Checking a proposed bound for the transverse-field Ising model on an open chain of four sites

Each site has a spin ½ with Pauli matrices X, Y, Z, and a string is a product of these. A bound on the lowest eigenvalue E₀ is claimed by adding the numbered lines. Is the proof sound, and is the claim true?
  (a) H = Z₁Z₂ + Z₂Z₃ + Z₃Z₄ − 2X₁ − X₂ − X₃ − 2X₄
    (1) −2X₁ + Z₁Z₂ ≥ −√5, as these anticommute
    (2) −X₂ ≥ −1
    (3) −X₃ + Z₂Z₃ ≥ −√2, as these anticommute
    (4) −2X₄ + Z₃Z₄ ≥ −√5, as these anticommute
    Claim: E₀ ≥ −1 − √2 − 2√5
  (b) H = Z₁Z₂ + Z₂Z₃ + Z₃Z₄ − X₁ − X₂ − X₃ − X₄
    (1) −X₁ ≥ −1
    (2) −X₂ + Z₁Z₂ ≥ −1, as when one string is ±1 the rest have mean 0
    (3) −X₃ + Z₂Z₃ ≥ −1, as when one string is ±1 the rest have mean 0
    (4) −X₄ + Z₃Z₄ ≥ −1, as when one string is ±1 the rest have mean 0
    Claim: E₀ ≥ −4
  (c) H = Z₁Z₂ + 2Z₂Z₃ + 3Z₃Z₄ − 4X₁ − 4X₂ − X₃ − 2X₄
    (1) −4X₁ + Z₁Z₂ ≥ −√17, as these anticommute
    (2) −4X₂ − X₃ + 2Z₂Z₃ ≥ −√21, as these anticommute
    (3) −2X₄ + 3Z₃Z₄ ≥ −√13, as these anticommute
    Claim: E₀ ≥ −√13 − √17 − √21
  (d) H = 2Z₁Z₂ + Z₂Z₃ + 2Z₃Z₄ − 2X₁ − 2X₂ − 2X₃ − 2X₄
    (1) −2X₁ − 2X₂ + 2Z₁Z₂ ≥ −2√3, as these anticommute
    (2) −2X₃ + Z₂Z₃ ≥ −√5, as these anticommute
    (3) −2X₄ + 2Z₃Z₄ ≥ −2√2, as these anticommute
    Claim: E₀ ≥ −2√2 − 2√3 − √5

Proved bounds are rounded outwards (lower ones down, upper ones up). Percentages come from the rounded numbers as printed.

(a) Line by line:
(1) (−2X₁ + Z₁Z₂)² = 5, so the minimum is −√5.
(2) (−X₂)² = 1, so the minimum is −1.
(3) (−X₃ + Z₂Z₃)² = 2, so the minimum is −√2.
(4) (−2X₄ + Z₃Z₄)² = 5, so the minimum is −√5.
The left sides add up to H. So the proof is sound, and E₀ ≥ −1 − √2 − 2√5 ≥ −6.8864.

For an upper bound, start from the state with X₁ = X₂ = X₃ = X₄ = 1. With c = cos θ and s = sin θ, U = exp(iθG/2) has U†PU = cP + i·sPG if P anticommutes with G. Apply U in turn for
  G = Y₂Z₃, c₁ = 15/17, s₁ = −8/17
  G = Z₃Y₄, c₂ = 24/25, s₂ = −7/25
  G = Y₁Z₂, c₃ = 24/25, s₃ = −7/25
Only products of the fixed strings have nonzero means in the starting state, so ⟨Z₁Z₂⟩ = s₃ = −7/25, ⟨Z₂Z₃⟩ = s₁ = −8/17, ⟨Z₃Z₄⟩ = s₂ = −7/25, ⟨X₁⟩ = c₃ = 24/25, ⟨X₂⟩ = c₁c₃ = 72/85, ⟨X₃⟩ = c₁c₂ = 72/85, ⟨X₄⟩ = c₂ = 24/25. This gives ⟨H⟩ = −7/25 − 8/17 − 7/25 − 2·(24/25) − 72/85 − 72/85 − 2·(24/25) = −558/85 ≤ −6.5647.

Hence −6.8864 ≤ E₀ ≤ −6.5647, a gap of 4.9% of the trial energy's depth below the spectrum's mean (at 0). Numerically (uncertified) E₀ ≈ −6.5794, so the lower bound has 95% of the slack.

(b) Line by line:
(1) (−X₁)² = 1, so the minimum is −1.
(2) (−X₂ + Z₁Z₂)² = 2, so the minimum is −√2, not −1. It is reached where no one string is ±1.
(3) (−X₃ + Z₂Z₃)² = 2, so the minimum is −√2, not −1. It is reached where no one string is ±1.
(4) (−X₄ + Z₃Z₄)² = 2, so the minimum is −√2, not −1. It is reached where no one string is ±1.
The left sides add up to H. With lines (2), (3) and (4) corrected, the argument proves only E₀ ≥ −1 − √2 − √2 − √2 = −1 − 3√2 ≥ −5.2427, against the claimed −4.

For an upper bound, start from the state with X₁ = X₂ = X₃ = X₄ = 1. Apply U in turn for
  G = Y₃Z₄, c₁ = 15/17, s₁ = −8/17
  G = Y₂Z₃, c₂ = 15/17, s₂ = −8/17
  G = Y₁Z₂, c₃ = 15/17, s₃ = −8/17
Then ⟨Z₁Z₂⟩ = s₃ = −8/17, ⟨Z₂Z₃⟩ = s₂ = −8/17, ⟨Z₃Z₄⟩ = s₁ = −8/17, ⟨X₁⟩ = c₃ = 15/17, ⟨X₂⟩ = c₂c₃ = 225/289, ⟨X₃⟩ = c₁c₂ = 225/289, ⟨X₄⟩ = c₁ = 15/17. This gives ⟨H⟩ = −8/17 − 8/17 − 8/17 − 15/17 − 225/289 − 225/289 − 15/17 = −1368/289 ≤ −4.7335. That is below the claimed bound, so the claim is false.

Hence −5.2427 ≤ E₀ ≤ −4.7335, a gap of 11% of the trial energy's depth below the spectrum's mean (at 0). Numerically E₀ ≈ −4.7588, so the lower bound has 95% of the slack.

(c) Line by line:
(1) (−4X₁ + Z₁Z₂)² = 17, so the minimum is −√17.
(2) X₂ and X₃ commute, and leave the cross term 2(−4X₂)(−X₃) = 8X₂X₃. The square is 21 + 8X₂X₃, so the minimum is −√29, not −√21.
(3) (−2X₄ + 3Z₃Z₄)² = 13, so the minimum is −√13.
The left sides add up to H. With line (2) corrected, the argument proves only E₀ ≥ −√17 − √29 − √13 = −√13 − √17 − √29 ≥ −13.1139, against the claimed −√13 − √17 − √21 ≈ −12.3112.

For an upper bound, take these blocks side by side (unnormalized, with Z = 1 on ↑):
  |↑⟩ + |↓⟩ on site 1, with ⟨X₁⟩ = 1, ⟨Z₁⟩ = 0
  2|↑↑↑⟩ + 5|↑↑↓⟩ + 7|↑↓↑⟩ + 3|↑↓↓⟩ + 3|↓↑↑⟩ + 7|↓↑↓⟩ + 5|↓↓↑⟩ + 2|↓↓↓⟩ on sites 2, 3 and 4, with ⟨X₂⟩ = 82/87, ⟨Z₂⟩ = 0, ⟨X₃⟩ = 2/3, ⟨X₄⟩ = 62/87, ⟨Z₂Z₃⟩ = −1/3, ⟨Z₃Z₄⟩ = −61/87
A term's mean is the product of its parts' means in the blocks. This gives ⟨H⟩ = 2·(−1/3) + 3·(−61/87) − 4 − 4·(82/87) − 2/3 − 2·(62/87) = −1099/87 ≤ −12.6321. That is below the claimed bound, so the claim is false.

Hence −13.1139 ≤ E₀ ≤ −12.6321, a gap of 3.8% of the trial energy's depth below the spectrum's mean (at 0). Numerically E₀ ≈ −12.7244, so the lower bound has 81% of the slack.

(d) Line by line:
(1) X₁ and X₂ commute, and leave the cross term 2(−2X₁)(−2X₂) = 8X₁X₂. The square is 12 + 8X₁X₂, so the minimum is −2√5, not −2√3.
(2) (−2X₃ + Z₂Z₃)² = 5, so the minimum is −√5.
(3) (−2X₄ + 2Z₃Z₄)² = 8, so the minimum is −2√2.
The left sides add up to H. With line (1) corrected, the argument proves only E₀ ≥ −2√5 − √5 − 2√2 = −2√2 − 3√5 ≥ −9.5367, against the claimed −2√2 − 2√3 − √5 ≈ −8.5286.

For an upper bound, start from the state with X₁ = X₂ = X₃ = X₄ = 1. Apply U in turn for
  G = Y₃Z₄, c₁ = 15/17, s₁ = −8/17
  G = Z₁Y₂, c₂ = 15/17, s₂ = −8/17
  G = Z₂Y₃, c₃ = 40/41, s₃ = −9/41
Then ⟨Z₁Z₂⟩ = s₂ = −8/17, ⟨Z₂Z₃⟩ = c₁s₃ = −135/697, ⟨Z₃Z₄⟩ = s₁c₃ = −320/697, ⟨X₁⟩ = c₂ = 15/17, ⟨X₂⟩ = c₂c₃ = 600/697, ⟨X₃⟩ = c₁c₃ = 600/697, ⟨X₄⟩ = c₁ = 15/17. This gives ⟨H⟩ = 2·(−8/17) − 135/697 + 2·(−320/697) − 2·(15/17) − 2·(600/697) − 2·(600/697) − 2·(15/17) = −6291/697 ≤ −9.0258. That is below the claimed bound, so the claim is false.

Hence −9.5367 ≤ E₀ ≤ −9.0258, a gap of 5.7% of the trial energy's depth below the spectrum's mean (at 0). Numerically E₀ ≈ −9.0970, so the lower bound has 86% of the slack.